Density-matrix bounds for the ketene radical cation (H₂CCO⁺) as C1–C2–O bends, (5e, 5o)

The model geometry is planar C2v, with these bond lengths in Å: C1–C2 1.38; C2–O 1.12; C1–H1, C1–H2 1.09. Angles: C1–C2–O 180°, H1–C1–C2 119°. From there the angle C1–C2–O is set to θ = 90°, 105°, 120°, 135°, 150°, 165° and 180°, the two arms turning rigidly in the molecular plane, so that the dihedral H1–C1–C2–O is 180°. At each point H is the Coulomb Hamiltonian of 5 electrons in the 5 natural orbitals of a ²A″ CASSCF/def2-SVP solution, with 8 inner orbitals (8 a′) kept full. This finite model is defined by its integrals in double precision, and its lower bounds say nothing about the continuum.

Orbitals at 165° (Cs labels; main atomic weights):
1 (a″): π(C2–O); O 2p 64%, C2 2p 34%
2 (a′): in-plane π(C2–O); O 2p 68%, C2 2p 30%
3 (a″): mixed π; C1 2p 79%, O 2p 12%
4 (a′): in-plane π*(C2–O); C2 2p 61%, O 2p 29%
5 (a″): π*(C1–C2, C2–O); C2 2p 54%, O 2p 21%

E(θ) is H's lowest doublet eigenvalue, in millihartree (mEh) from −151.289 hartree. The correlation energy will mean its depth below Φ, the high-spin determinant of these orbitals with most weight in that state. How do the lower bounds hold up along this path, and what do they prove about its shape?

Energy bounds are rounded outwards (lower ones down, upper ones up). The gaps and percentages that follow come from the printed numbers.

⟨H⟩ is linear in the one- and two-electron density matrices (the moments), so its minimum under conditions that every state obeys is a lower bound, here certified in interval arithmetic. The minimizing moments are called the optimum. With annihilators a, occupations n = a†a and their total N, ⟨B†B⟩ ≥ 0 for any linear combination B of monomials aa (D), a†a† (Q) or a†a (G). For aaa (T1) or a†aa (T2), the three-electron terms cancel in ⟨B†B + BB†⟩ ≥ 0. With S_z = S = 1/2, the sum rules are ⟨X(N↑ − 3)⟩ = ⟨X(N↓ − 2)⟩ = ⟨XS₊⟩ = 0 for X = 1 or a†a.

Full CI gives the trial state Ψ (²A″), which is numerically exact, so the gaps below are the lower bounds' own slack.
θ | natural occupations | weight of Φ | correlation energy | E ≤
90° | 1.95 1.88 1.01 0.12 0.04 | 0.91 | 107 | 92.751
105° | 1.95 1.89 1.01 0.11 0.05 | 0.92 | 108 | 24.513
120° | 1.95 1.91 1.01 0.09 0.05 | 0.93 | 103 | −24.022
135° | 1.95 1.92 1.01 0.08 0.05 | 0.93 | 97.4 | −57.190
150° | 1.95 1.94 1.01 0.06 0.05 | 0.94 | 92.8 | −78.384
165° | 1.95 1.94 1.01 0.06 0.04 | 0.94 | 89.5 | −89.935
180° | 1.95 1.95 1.01 0.05 0.04 | 0.95 | 88.2 | −93.523

Lower bounds, with each gap as a share of the correlation energy:
θ | DQ | DQG | DQG+T1 | DQG+T1+T2
90° | −165 (241%) | 87.60 (4.8%) | 90.18 (2.4%) | 92.119 (0.59%)
105° | −237 (242%) | 19.57 (4.6%) | 21.70 (2.6%) | 23.803 (0.66%)
120° | −278 (247%) | −28.34 (4.2%) | −26.68 (2.6%) | −24.725 (0.68%)
135° | −302 (251%) | −60.90 (3.8%) | −59.61 (2.5%) | −57.857 (0.68%)
150° | −314 (254%) | −81.64 (3.5%) | −80.60 (2.4%) | −79.005 (0.67%)
165° | −319 (256%) | −92.90 (3.3%) | −92.02 (2.3%) | −90.519 (0.65%)
180° | −320 (257%) | −96.39 (3.3%) | −95.57 (2.3%) | −94.091 (0.64%)
mean seconds | 0.05 | 0.09 | 0.1 | 0.6

Next is the DQG optimum, uncertified. An eigenvalue is the least value of a condition's mean square over B with coefficients of norm 1 (– if above −10⁻⁵).
θ | DQG gap | largest difference from Ψ's occupations | T1 eigenvalue | T2 eigenvalue | gap closed by T1
90° | 5.151 | 0.013 | −0.0074 | −0.011 | 50%
105° | 4.943 | 0.013 | −0.0047 | −0.0084 | 43%
120° | 4.318 | 0.010 | −0.0034 | −0.0064 | 38%
135° | 3.71 | 0.0079 | −0.0025 | −0.0048 | 35%
150° | 3.256 | 0.0064 | −0.0020 | −0.0038 | 32%
165° | 2.965 | 0.0054 | −0.0018 | −0.0032 | 30%
180° | 2.867 | 0.0051 | −0.0017 | −0.0031 | 29%

At 90°, where the DQG gap is largest in mEh, Ψ has the leading weights |22100⟩ 0.912, |20120⟩ 0.047, |11111⟩ 0.017 (digits are occupations of that point's natural orbitals, in order). The DQG optimum violates T2, for example on orbitals 1 [π(C2–O)], 2 [in-plane π(C2–O)] and 4 [in-plane π*(C2–O)]. Take B₁ = a†₁↑a₄↑a₂↓ and B₂ = a†₁↓a₄↓a₂↓ (braces are anticommutators).
rounded mean of | Ψ | DQG
{B₁†, B₁} = (1−n₁↑)n₂↓n₄↑ + n₁↑(1−n₂↓)(1−n₄↑) = n₁↑ − n₁↑n₂↓ − n₁↑n₄↑ + n₂↓n₄↑ | 0.0068 | 0.0039
{B₂†, B₂} = (1−n₁↓)n₂↓n₄↓ + n₁↓(1−n₂↓)(1−n₄↓) | 0.0042 | 0.0020
{B₁†, B₂} = −[n₂↓ + (1−n₂↓)]a†₁↓a†₄↑a₄↓a₁↑ = −a†₁↓a†₄↑a₄↓a₁↑ | −0.0034 | −0.0058
In the last column the cross term's size exceeds the Cauchy–Schwarz limit √(0.0039×0.0020) = 0.0028. For B = B₁ + B₂, ⟨B†B + BB†⟩ = 0.0039 + 0.0020 − 2×0.0058 = −0.0057, against 0.0042 in Ψ. Alone, this 2×2 block gives E ≥ 87.67, closing 1.4% of the gap.

That optimum also violates T1, for example on orbitals 2 [in-plane π(C2–O)], 4 [in-plane π*(C2–O)] and 5 [π*(C1–C2, C2–O)]. Take B₁ = a₅↓a₄↑a₂↓ and B₂ = a₅↑a₄↓a₂↓.
rounded mean of | Ψ | DQG
{B₁†, B₁} = n₂↓n₄↑n₅↓ + (1−n₂↓)(1−n₄↑)(1−n₅↓) = 1 − n₂↓ − n₄↑ − n₅↓ + n₂↓n₄↑ + n₂↓n₅↓ + n₄↑n₅↓ | 0.0133 | 0.0139
{B₂†, B₂} = n₂↓n₄↓n₅↑ + (1−n₂↓)(1−n₄↓)(1−n₅↑) | 0.0030 | 0.0010
{B₁†, B₂} = [n₂↓ + (1−n₂↓)]a†₄↑a†₅↓a₅↑a₄↓ = a†₄↑a†₅↓a₅↑a₄↓ | −0.0049 | −0.0071
In the last column the cross term's size exceeds the Cauchy–Schwarz limit √(0.0139×0.0010) = 0.0037. For B = B₁ + 2B₂, ⟨B†B + BB†⟩ = 0.0139 + 4×0.0010 − 4×0.0071 = −0.0105, against 0.0057 in Ψ. Alone, this 2×2 block gives E ≥ 87.63, closing 0.6% of the gap.

At 165°, Ψ has the leading weights |22100⟩ 0.944, |11111⟩ 0.016, |20120⟩ 0.016. The DQG optimum violates T1, for example on orbitals 1 [π(C2–O)], 2 [in-plane π(C2–O)], 4 [in-plane π*(C2–O)] and 5 [π*(C1–C2, C2–O)]. Take B₁ = a₅↑a₂↓a₁↓ and B₂ = a₄↓a₂↓a₂↑.
rounded mean of | Ψ | DQG
{B₁†, B₁} = n₁↓n₂↓n₅↑ + (1−n₁↓)(1−n₂↓)(1−n₅↑) = 1 − n₁↓ − n₂↓ − n₅↑ + n₁↓n₂↓ + n₁↓n₅↑ + n₂↓n₅↑ | 0.0078 | 0.0073
{B₂†, B₂} = n₂↑n₂↓n₄↓ + (1−n₂↑)(1−n₂↓)(1−n₄↓) | 0.0005 | −0.0001
{B₁†, B₂} = [n₂↓ + (1−n₂↓)]a†₁↓a†₅↑a₄↓a₂↑ = a†₁↓a†₅↑a₄↓a₂↑ | 0.0018 | 0.0017
The last column's −0.0001 for B₂ is already impossible, and the cross term makes it worse. For B = B₁ − 3B₂, ⟨B†B + BB†⟩ = 0.0073 − 9×0.0001 − 6×0.0017 = −0.0038, against 0.0015 in Ψ. Alone, this 2×2 block gains next to nothing.

That optimum also violates T2, for example on orbitals 1 [π(C2–O)], 2 [in-plane π(C2–O)], 3 [mixed π], 4 [in-plane π*(C2–O)] and 5 [π*(C1–C2, C2–O)]. Take B₁ = a†₅↓a₄↓a₄↑, B₂ = a†₃↓a₄↓a₄↑ and B₃ = a†₁↓a₄↓a₂↑.
rounded mean of | Ψ | DQG
{B₁†, B₁} = n₄↑n₄↓(1−n₅↓) + (1−n₄↑)(1−n₄↓)n₅↓ = n₅↓ + n₄↑n₄↓ − n₄↑n₅↓ − n₄↓n₅↓ | 0.0269 | 0.0290
{B₂†, B₂} = (1−n₃↓)n₄↑n₄↓ + n₃↓(1−n₄↑)(1−n₄↓) | 0.0227 | 0.0243
{B₃†, B₃} = (1−n₁↓)n₂↑n₄↓ + n₁↓(1−n₂↑)(1−n₄↓) | 0.0076 | 0.0064
{B₁†, B₂} = −[n₄↑n₄↓ − (1−n₄↑)(1−n₄↓)]a†₃↓a₅↓ = (1 − n₄↑ − n₄↓)a†₃↓a₅↓ | 0.0053 | 0.0060
{B₁†, B₃} = [n₄↓ + (1−n₄↓)]a†₁↓a†₄↑a₅↓a₂↑ = a†₁↓a†₄↑a₅↓a₂↑ | −0.0116 | −0.0127
{B₂†, B₃} = [n₄↓ + (1−n₄↓)]a†₁↓a†₄↑a₃↓a₂↑ = a†₁↓a†₄↑a₃↓a₂↑ | −0.0085 | −0.0092
For B = B₁ + B₂ + 3B₃, the last column gives ⟨B†B + BB†⟩ = 0.0290 + 0.0243 + 9×0.0064 + 2×0.0060 − 6×0.0127 − 6×0.0092 = −0.0085, against 0.0080 in Ψ. Alone, this 3×3 block gains next to nothing.

At 180°, Ψ has the leading weights |22100⟩ 0.946, |11111⟩ 0.016, |20120⟩ 0.015. The DQG optimum violates T1, for example on orbitals 1 [π(C2–O)], 2 [in-plane π(C2–O)], 4 [in-plane π*(C2–O)] and 5 [π*(C1–C2, C2–O)]. Take B₁ = a₅↑a₂↓a₁↓ and B₂ = a₄↓a₂↓a₂↑.
rounded mean of | Ψ | DQG
{B₁†, B₁} = n₁↓n₂↓n₅↑ + (1−n₁↓)(1−n₂↓)(1−n₅↑) = 1 − n₁↓ − n₂↓ − n₅↑ + n₁↓n₂↓ + n₁↓n₅↑ + n₂↓n₅↑ | 0.0079 | 0.0074
{B₂†, B₂} = n₂↑n₂↓n₄↓ + (1−n₂↑)(1−n₂↓)(1−n₄↓) | 0.0005 | −0.0001
{B₁†, B₂} = [n₂↓ + (1−n₂↓)]a†₁↓a†₅↑a₄↓a₂↑ = a†₁↓a†₅↑a₄↓a₂↑ | −0.0017 | −0.0016
The last column's −0.0001 for B₂ is already impossible, and the cross term makes it worse. For B = B₁ + 3B₂, ⟨B†B + BB†⟩ = 0.0074 − 9×0.0001 − 6×0.0016 = −0.0031, against 0.0022 in Ψ. Alone, this 2×2 block gains next to nothing.

One point's lower bound and another's upper bound enclose E(90°) − E(180°), which the trial energies put at 186.274.
conditions | at least | at most | width over that
DQG | 87.60 − (−93.523) = 181.123 | 92.751 − (−96.39) = 189.141 | 4.3%
DQG+T1 | 90.18 − (−93.523) = 183.703 | 92.751 − (−95.57) = 188.321 | 2.5%
DQG+T1+T2 | 92.119 − (−93.523) = 185.642 | 92.751 − (−94.091) = 186.842 | 0.64%
DQG proves that 180° is the lowest of these points in this orbital space, whereas DQ cannot rule out 90°, 105°, 120°, 135°, 150° or 165°.